Delsarte–Yudin bounds for 68 particles on the sphere S² with the double-Gaussian potential exp(−1.5r²) − 0.25 exp(−0.375r²)

N = 68 classical particles lie on the unit sphere in ℝ³, and r is the chord between two. The energy E sums exp(−1.5r²) − 0.25 exp(−0.375r²) over all 2278 pairs, and E₀ is its minimum. Particles may coincide.

Bounds, including those on the energy's second difference in N, are rounded outwards (lower ones down, upper ones up). Gaps and the slack on the trial come from the printed bounds, and shares of the slack are rounded so that they add up.

Write exp(−1.5r²) − 0.25 exp(−0.375r²) as f(t), with t = x·y = 1 − r²/2. The zonal polynomials of S² are P₁ = t, P₂ = (3t² − 1)/2, P₃ = (5t³ − 3t)/2, P₄ = (35t⁴ − 30t² + 3)/8, P₅ = (63t⁵ − 70t³ + 15t)/8, … By the addition theorem, each structure factor S_k = 1 + (1/34) Σ_pairs P_k(t) is a sum of squares. For h = Σ c_k P_k,
E = 2312 c₀ − 34 h(1) + Σ_pairs (f − h) + 34 Σ_(k≥1) c_k S_k,
so E₀ ≥ 2312 c₀ − 34 h(1) if h ≤ f and c₁, c₂, … ≥ 0. Numerically f = 0.0368 + 0.241 P₁ + 0.250 P₂ + 0.141 P₃ + 0.0568 P₄ + 0.0179 P₅ + 0.00469 P₆ + 0.00105 P₇ + 0.000204 P₈ + … No coefficient with 1 ≤ k ≤ 20 is below −10⁻⁵.

Linear programs find h, and interval arithmetic proves h ≤ f. The dual optimum (uncertified) gives a particle w partners at each contact point t, and its first negative S_k shows the least degree worth trying next.
degree | t (w) with w ≥ 0.01 | f(t) | lower bound | next S_k ≤ −0.002 (k ≤ 30) | seconds
1 | −0.015 (67) | −0.069 | −158 | S₂ = −32 | 0.04
2 | −1 (16.7), 0.313 (50.3) | −0.053, −0.022 | −68 | S₃ = −35 | 0.03
3 | −0.584 (33.5), 0.553 (33.5) | −0.068, 0.083 | 17.4 | S₄ = −24 | 0.07
4 | −1 (7.4), −0.302 (34.3), 0.663 (25.3) | −0.053, −0.074, 0.17 | 46.1 | S₅ = −26 | 0.07
5 | −0.779 (18.6), −0.018 (29.7), 0.745 (18.7) | −0.061, −0.069, 0.259 | 56.64 | S₆ = −20 | 0.06
7 | −0.864 (11.6), −0.354 (21.7), 0.313 (21.8), 0.828 (11.9) | −0.058, −0.073, −0.022, 0.377 | 59.420 | S₈ = −16 | 0.05
9 | −0.909 (7.8), −0.55 (15.9), −0.025 (18.9), 0.501 (16), 0.867 (8.5) | −0.056, −0.069, −0.07, 0.052, 0.445 | 59.52210 | S₁₀ = −13 | 0.06
12 | −1 (1.3), …, −0.159 (14.5), 0.266 (14), 0.637 (10.9), 0.891 (6.2) | −0.053, …, −0.074, −0.034, 0.146, 0.491 | 59.524340 | S₁₃ = −7.9 | 0.05
30 | −0.963 (3.1), …, 0.364 (6.5), 0.611 (5.6), 0.701 (4.8), 0.895 (5.8) | −0.055, …, −0.007, 0.125, 0.208, 0.499 | 59.524342 | – | 0.06

The best of 45 descents has, numerically, the point group C1, 68 inequivalent sites and the Delaunay coordinations 5 (×16), 6 (×48), 7 (×4), with t from −1 to 0.922. Its S_k start 0, 0, 0, 0, 4×10⁻¹¹, 6×10⁻¹⁰, 8×10⁻⁹, 7×10⁻⁷. Its verified energy gives 59.524342 ≤ E₀ ≤ 59.524345. Random positions average 83.77, so the correlation energy (the amount that the upper bound saves) is 24.25. Relative to the correlation energy, the gap is 897% at degree 1, 526% at 2, 174% at 3, 55% at 4, 12% at 5, 0.43% at 7, 0.0093% at 9, under 0.0001% at 12 and under 0.0001% at 30.

A short certificate is exactly
h = 0.0367732 + 0.241332 P₁ + 0.249908 P₂ + 0.141301 P₃ + 0.056759 P₄ + 0.017926 P₅ + 0.004681 P₆ + 0.001042 P₇ + 0.000198 P₈ + 0.000032 P₉,
with h ≤ f proved on 19 subintervals. It has h(1) = 0.7499522 against f(1) = 0.75, so E₀ ≥ 59.52126. Its slack on the trial is 0.00309. From unrounded values, the S_k supply under 0.1% of that. The table shares out the rest, assigning the trial's pairs to the nearest local minimum of f − h.
t | P₁, P₂, P₃, P₄, P₅, P₆, P₇, P₈, P₉ | f | h | pairs | share of slack
−0.908 | −0.908, 0.737, −0.51, 0.257, −0.013, −0.193, 0.337, −0.404, 0.394 | −0.0565008 | −0.0565008 | 310 | 18.9%
−0.537 | −0.537, −0.067, 0.418, −0.343, −0.004, 0.289, −0.285, 0.034, 0.219 | −0.0689999 | −0.0690007 | 514 | 21.8%
−0.016 | −0.016, −0.5, 0.024, 0.374, −0.03, −0.311, 0.035, 0.271, −0.039 | −0.0692293 | −0.0692295 | 611 | 20.0%
0.511 | 0.511, −0.108, −0.433, −0.306, 0.065, 0.316, 0.244, −0.043, −0.258 | 0.0573706 | 0.0573704 | 573 | 22.8%
0.864 | 0.864, 0.62, 0.316, 0.014, −0.232, −0.379, −0.409, −0.331, −0.177 | 0.4392215 | 0.4392211 | 270 | 16.5%

The same h gives E₀ ≥ 0.0183866N² − 0.3749761N for every N.
N | lower | upper
66 | 55.34360 | 55.34647
67 | 57.41404 | 57.41702
68 | 59.52126 | 59.524345
69 | 61.66525 | 61.66846
70 | 63.84601 | 63.84933
With the best bounds for 68, this puts E₀(69) − 2E₀(68) + E₀(67) between 0.0306 and 0.0368.